Matching powers in a factorization for a sech-type well in two-dimensional hyperbolic space

(a) A particle in two-dimensional hyperbolic space of curvature −1 has H = −∇² + V with V = 4 sech²r − 6 sech⁴r − 4 sech⁶r (ħ²/2m = 1), where r is the distance from a fixed point. E₀ is its lowest energy. Choose the factorization so as to cancel as much of V as possible. Does it give E₀ exactly?
(b) As in (a), with V = 4 sech²r − 10 sech⁴r − 4 sech⁶r.
(c) As in (a), with V = 2 sech²r − 14 sech⁴r − 4 sech⁶r.

Bounds are rounded outwards (lower ones down, upper ones up). Percentages come from the rounded numbers as printed.

(a) The ground state has no node, so work among radial states. Here ∇²ψ = ψ″ + ψ′ coth r, with weight sinh r. Put y = sech²r ∈ (0, 1], so that y′ = −2y tanh r, tanh²r = 1 − y and V = 4y − 6y² − 4y³.

For real W(r), integrating ‖ψ′ + Wψ‖² by parts gives H = A†A + U, with A = d/dr + W and U = V + div W − W², where div W = W′ + W coth r. As A†A ≥ 0, E₀ ≥ inf U, and a number lies under U if the difference can be written with no negative term. Take W = (b + ay) tanh r, and cancel the coefficients in U of
  y³: a² − 4 = 0, take a = 2
  y²: −a² + 2ab + 3a − 6 = 4b − 4 = 0, so b = 1

With W = (1 + 2y) tanh r,
  div W = 1 − y + 6y² and W² = 1 + 3y − 4y³
  U = 0
is constant. A annihilates χ = exp(−∫W), and W → 1 as r → ∞, so χ is normalizable. So E₀ = 0 exactly.

For comparison: take ψ = (1 + 2y)φ with φ = sech r, so that ψ′/φ = (−1 − 6y) tanh r. Averaging over the normalized φ², ⟨yⁿ⁺¹⟩/⟨yⁿ⟩ = (2n + 1)/(2n + 3), so ⟨y⟩ = 1/3, ⟨y²⟩ = 1/5, ⟨y³⟩ = 1/7, ⟨y⁴⟩ = 1/9 and ⟨y⁵⟩ = 1/11. Then
  norm = ⟨1 + 4y + 4y²⟩ = 1 + 4/3 + 4/5 = 47/15
  kinetic = ⟨1 + 11y + 24y² − 36y³⟩ = 1 + 11/3 + 24/5 − 36/7 = 454/105
  potential = ⟨4y + 10y² − 12y³ − 40y⁴ − 16y⁵⟩ = 4/3 + 2 − 12/7 − 40/9 − 16/11 = −2966/693
and E₀ ≤ (454/105 − 2966/693)/(47/15) = 152/10857 < 0.0141. That is too high by 5.6% of the binding energy (0.250 below the continuum at 1/4).

(b) Put y = sech²r ∈ (0, 1], so that y′ = −2y tanh r, tanh²r = 1 − y and V = 4y − 10y² − 4y³.

Take W = (b + ay) tanh r, and cancel the coefficients in U of
  y³: a² − 4 = 0, take a = 2
  y²: −a² + 2ab + 3a − 10 = 4b − 8 = 0, so b = 2

With W = (2 + 2y) tanh r,
  div W = 2 + 6y² and W² = 4 + 4y − 4y² − 4y³
  U = −2
is constant. A annihilates χ = exp(−∫W), and W → 2 as r → ∞, so χ is normalizable. So E₀ = −2 exactly.

For comparison: take ψ = (1 + 3y)φ with φ = sech²r, so that ψ′/φ = (−2 − 12y) tanh r. Averaging over the normalized φ², ⟨yⁿ⁺¹⟩/⟨yⁿ⟩ = (2n + 3)/(2n + 5), so ⟨y⟩ = 3/5, ⟨y²⟩ = 3/7, ⟨y³⟩ = 1/3, ⟨y⁴⟩ = 3/11 and ⟨y⁵⟩ = 3/13. Then
  norm = ⟨1 + 6y + 9y²⟩ = 1 + 18/5 + 27/7 = 296/35
  kinetic = ⟨4 + 44y + 96y² − 144y³⟩ = 4 + 132/5 + 288/7 − 48 = 824/35
  potential = ⟨4y + 14y² − 28y³ − 114y⁴ − 36y⁵⟩ = 12/5 + 6 − 28/3 − 342/11 − 108/13 = −86512/2145
and E₀ ≤ (824/35 − 86512/2145)/(296/35) < −1.9851. That is too high by 0.66% of the binding energy (2.25 below the continuum at 1/4).

(c) Put y = sech²r ∈ (0, 1], so that y′ = −2y tanh r, tanh²r = 1 − y and V = 2y − 14y² − 4y³.

Take W = (b + ay) tanh r, and cancel the coefficients in U of
  y³: a² − 4 = 0, take a = 2
  y²: −a² + 2ab + 3a − 14 = 4b − 12 = 0, so b = 3

With W = (3 + 2y) tanh r,
  div W = 3 + y + 6y² and W² = 9 + 3y − 8y² − 4y³
  U = −6
is constant. A annihilates χ = exp(−∫W), and W → 3 as r → ∞, so χ is normalizable. So E₀ = −6 exactly.

For comparison: the state ψ = (sech r)^a has ⟨yⁿ⁺¹⟩/⟨yⁿ⟩ = (2a + 2n − 1)/(2a + 2n + 1), and kinetic energy 2a²/(2a + 1). So ⟨H⟩ = 2a²/(2a + 1) + 2(2a − 1)/(2a + 1) − 14(2a − 1)/(2a + 3) − 4(2a − 1)/(2a + 5), which has a minimum near a = 4.35, and a = 4 gives E₀ ≤ 32/9 + 14/9 − 98/11 − 28/13 = −7660/1287 < −5.9518. That is too high by 0.77% of the binding energy (6.25 below the continuum at 1/4).